Four spins coupled to one boson mode

X and Z are Pauli matrices, a string is a product of them, and a annihilates a boson. Enclose the lowest eigenvalue E₀ of
  (a) H = −2Z₁Z₂ − 2Z₁Z₄ − X₁ − 3X₂ − 2X₃ − 3X₄ + a†a + (a + a†)(Z₁ + Z₂ + 2Z₃ + 2Z₄)
  (b) H = Z₁Z₂ + Z₁Z₄ − 3X₁ − X₂ − 3X₃ − 3X₄ + a†a + (a + a†)(2Z₁ + 2Z₂ + 2Z₃ + 2Z₄)
  (c) H = −Z₁Z₂ − 2Z₁Z₄ − 4X₁ − 2X₂ − X₃ − 2X₄ + a†a + (a + a†)(Z₁ + 2Z₂ + 2Z₃ + 2Z₄)
  (d) H = Z₁Z₂ − Z₁Z₄ − 3X₁ − 4X₂ − 3X₃ − 3X₄ + 2a†a + (a + a†)(2Z₁ + Z₂ + Z₃ + Z₄)

Bounds are rounded outwards (lower ones down, upper ones up). Percentages come from the rounded numbers as printed.

(a) A mode of frequency ω that couples to a spin operator Q has ωa†a + (a + a†)Q = ω(a + Q/ω)†(a + Q/ω) − Q²/ω. The first term is nonnegative, and is dropped. Here Q²/ω is
  (Z₁ + Z₂ + 2Z₃ + 2Z₄)²/1 = 10 + 2Z₁Z₂ + 4Z₁Z₃ + 4Z₁Z₄ + 4Z₂Z₃ + 4Z₂Z₄ + 8Z₃Z₄, for a
so H ≥ −10 + K, with K = −4Z₁Z₂ − 6Z₁Z₄ − X₁ − 3X₂ − 2X₃ − 3X₄ − 4Z₁Z₃ − 4Z₂Z₃ − 4Z₂Z₄ − 8Z₃Z₄. On any set of mutually anticommuting strings P, Σ⟨P⟩² ≤ 1, because the operator Σ⟨P⟩P has the mean Σ⟨P⟩² and squares to that same number. These inequalities can be added with weights. The weighted sets
  1 × {Z₁Z₂, X₁}
  1 × {Z₁Z₂, X₂}
  1 × {X₁, Z₁Z₃}
  1 × {X₃, Z₁Z₃}
  2 × {X₂, Z₂Z₃}
  3 × {Z₁Z₄, X₄}
  2 × {X₂, Z₂Z₄}
  2 × {X₃, Z₃Z₄}
  2 × {X₄, Z₃Z₄}
add up to 2⟨Z₁Z₂⟩² + 3⟨Z₁Z₄⟩² + 2⟨X₁⟩² + 5⟨X₂⟩² + 3⟨X₃⟩² + 5⟨X₄⟩² + 2⟨Z₁Z₃⟩² + 2⟨Z₂Z₃⟩² + 2⟨Z₂Z₄⟩² + 4⟨Z₃Z₄⟩² ≤ 15. By Cauchy–Schwarz, with each squared coupling divided by its coefficient in that sum,
  ⟨K⟩² ≤ 15·(16/2 + 36/3 + 1/2 + 9/5 + 4/3 + 9/5 + 16/2 + 16/2 + 16/2 + 64/4) = 1963/2,
so E₀ ≥ −10 − √3926/2 ≥ −41.3290.

For an upper bound, give the spins (⟨Z⟩, ⟨X⟩) = (−1, 0), (−0.96, 0.28), (−1, 0), (−1, 0), so that ⟨Q⟩ is −5.96 for a. A coherent state with a = −⟨Q⟩/ω adds −⟨Q⟩²/ω, and ⟨H⟩ = −2·(−1)·(−0.96) − 2·(−1)·(−1) − 3·0.28 − 35.5216 = −40.2816.

Hence −41.3290 ≤ E₀ ≤ −40.2816, a gap of 2.6% of the trial energy's depth below the mean over all spin states with no bosons (at 0). Numerically (uncertified) E₀ ≈ −40.6101, so the lower bound has 69% of the slack.

(b) Here Q²/ω is
  (2Z₁ + 2Z₂ + 2Z₃ + 2Z₄)²/1 = 16 + 8Z₁Z₂ + 8Z₁Z₃ + 8Z₁Z₄ + 8Z₂Z₃ + 8Z₂Z₄ + 8Z₃Z₄, for a
so H ≥ −16 + K, with K = −7Z₁Z₂ − 7Z₁Z₄ − 3X₁ − X₂ − 3X₃ − 3X₄ − 8Z₁Z₃ − 8Z₂Z₃ − 8Z₂Z₄ − 8Z₃Z₄. The weighted sets
  2 × {Z₁Z₂, X₁}
  2 × {X₁, Z₁Z₃}
  1 × {X₂, Z₂Z₃}
  1 × {X₃, Z₂Z₃}
  2 × {Z₁Z₄, X₄}
  2 × {X₄, Z₂Z₄}
  2 × {X₃, Z₃Z₄}
add up to 2⟨Z₁Z₂⟩² + 2⟨Z₁Z₄⟩² + 4⟨X₁⟩² + ⟨X₂⟩² + 3⟨X₃⟩² + 4⟨X₄⟩² + 2⟨Z₁Z₃⟩² + 2⟨Z₂Z₃⟩² + 2⟨Z₂Z₄⟩² + 2⟨Z₃Z₄⟩² ≤ 12. By Cauchy–Schwarz,
  ⟨K⟩² ≤ 12·(49/2 + 49/2 + 9/4 + 1 + 9/3 + 9/4 + 64/2 + 64/2 + 64/2 + 64/2) = 2226,
so E₀ ≥ −16 − √2226 ≥ −63.1806.

For an upper bound, give the spins (⟨Z⟩, ⟨X⟩) = (1, 0), (1, 0), (1, 0), (1, 0), so that ⟨Q⟩ is 8 for a. Then ⟨H⟩ = 1 + 1 − 64 = −62.

Hence −63.1806 ≤ E₀ ≤ −62, a gap of 1.9% of the trial energy's depth below the mean over all spin states with no bosons (at 0). Numerically E₀ ≈ −62.4536, so the lower bound has 62% of the slack.

(c) Here Q²/ω is
  (Z₁ + 2Z₂ + 2Z₃ + 2Z₄)²/1 = 13 + 4Z₁Z₂ + 4Z₁Z₃ + 4Z₁Z₄ + 8Z₂Z₃ + 8Z₂Z₄ + 8Z₃Z₄, for a
so H ≥ −13 + K, with K = −5Z₁Z₂ − 6Z₁Z₄ − 4X₁ − 2X₂ − X₃ − 2X₄ − 4Z₁Z₃ − 8Z₂Z₃ − 8Z₂Z₄ − 8Z₃Z₄. The weighted sets
  4 × {Z₁Z₂, X₁}
  3 × {X₁, Z₁Z₃}
  6 × {X₂, Z₂Z₃}
  5 × {Z₁Z₄, X₁}
  1 × {X₂, Z₂Z₄}
  5 × {X₄, Z₂Z₄}
  4 × {X₃, Z₃Z₄}
  2 × {X₄, Z₃Z₄}
add up to 4⟨Z₁Z₂⟩² + 5⟨Z₁Z₄⟩² + 12⟨X₁⟩² + 7⟨X₂⟩² + 4⟨X₃⟩² + 7⟨X₄⟩² + 3⟨Z₁Z₃⟩² + 6⟨Z₂Z₃⟩² + 6⟨Z₂Z₄⟩² + 6⟨Z₃Z₄⟩² ≤ 30. By Cauchy–Schwarz,
  ⟨K⟩² ≤ 30·(25/4 + 36/5 + 16/12 + 4/7 + 1/4 + 4/7 + 16/3 + 64/6 + 64/6 + 64/6) = 11237/7,
so E₀ ≥ −53.0661.

For an upper bound, give the spins (⟨Z⟩, ⟨X⟩) = (−0.96, 0.28), (−1, 0), (−1, 0), (−1, 0), so that ⟨Q⟩ is −6.96 for a. Then ⟨H⟩ = −(−0.96)·(−1) − 2·(−0.96)·(−1) − 4·0.28 − 48.4416 = −52.4416.

Hence −53.0661 ≤ E₀ ≤ −52.4416, a gap of 1.2% of the trial energy's depth below the mean over all spin states with no bosons (at 0). Numerically E₀ ≈ −52.6214, so the lower bound has 71% of the slack.

(d) Here Q²/ω is
  (2Z₁ + Z₂ + Z₃ + Z₄)²/2 = 7/2 + 2Z₁Z₂ + 2Z₁Z₃ + 2Z₁Z₄ + Z₂Z₃ + Z₂Z₄ + Z₃Z₄, for a
so H ≥ −7/2 + K, with K = −Z₁Z₂ − 3Z₁Z₄ − 3X₁ − 4X₂ − 3X₃ − 3X₄ − 2Z₁Z₃ − Z₂Z₃ − Z₂Z₄ − Z₃Z₄. The weighted sets
  1 × {Z₁Z₂, X₂}
  1 × {X₁, Z₁Z₃}
  1 × {X₃, Z₁Z₃}
  1 × {X₂, Z₂Z₃}
  1 × {Z₁Z₄, X₁}
  2 × {Z₁Z₄, X₄}
  1 × {X₂, Z₂Z₄}
  1 × {X₃, Z₃Z₄}
add up to ⟨Z₁Z₂⟩² + 3⟨Z₁Z₄⟩² + 2⟨X₁⟩² + 3⟨X₂⟩² + 2⟨X₃⟩² + 2⟨X₄⟩² + 2⟨Z₁Z₃⟩² + ⟨Z₂Z₃⟩² + ⟨Z₂Z₄⟩² + ⟨Z₃Z₄⟩² ≤ 9. By Cauchy–Schwarz,
  ⟨K⟩² ≤ 9·(1 + 9/3 + 9/2 + 16/3 + 9/2 + 9/2 + 4/2 + 1 + 1 + 1) = 501/2,
so E₀ ≥ −7/2 − √1002/2 ≥ −19.3272.

For an upper bound, give the spins (⟨Z⟩, ⟨X⟩) = (0.96, 0.28), (0.6, 0.8), (0.8, 0.6), (0.8, 0.6), so that ⟨Q⟩ is 4.12 for a. Then ⟨H⟩ = 0.96·0.6 − 0.96·0.8 − 3·0.28 − 4·0.8 − 3·0.6 − 3·0.6 − 0.5·16.9744 = −16.3192.

Hence −19.3272 ≤ E₀ ≤ −16.3192, a gap of 18% of the trial energy's depth below the mean over all spin states with no bosons (at 0). Numerically E₀ ≈ −16.5179, so the lower bound has 93% of the slack.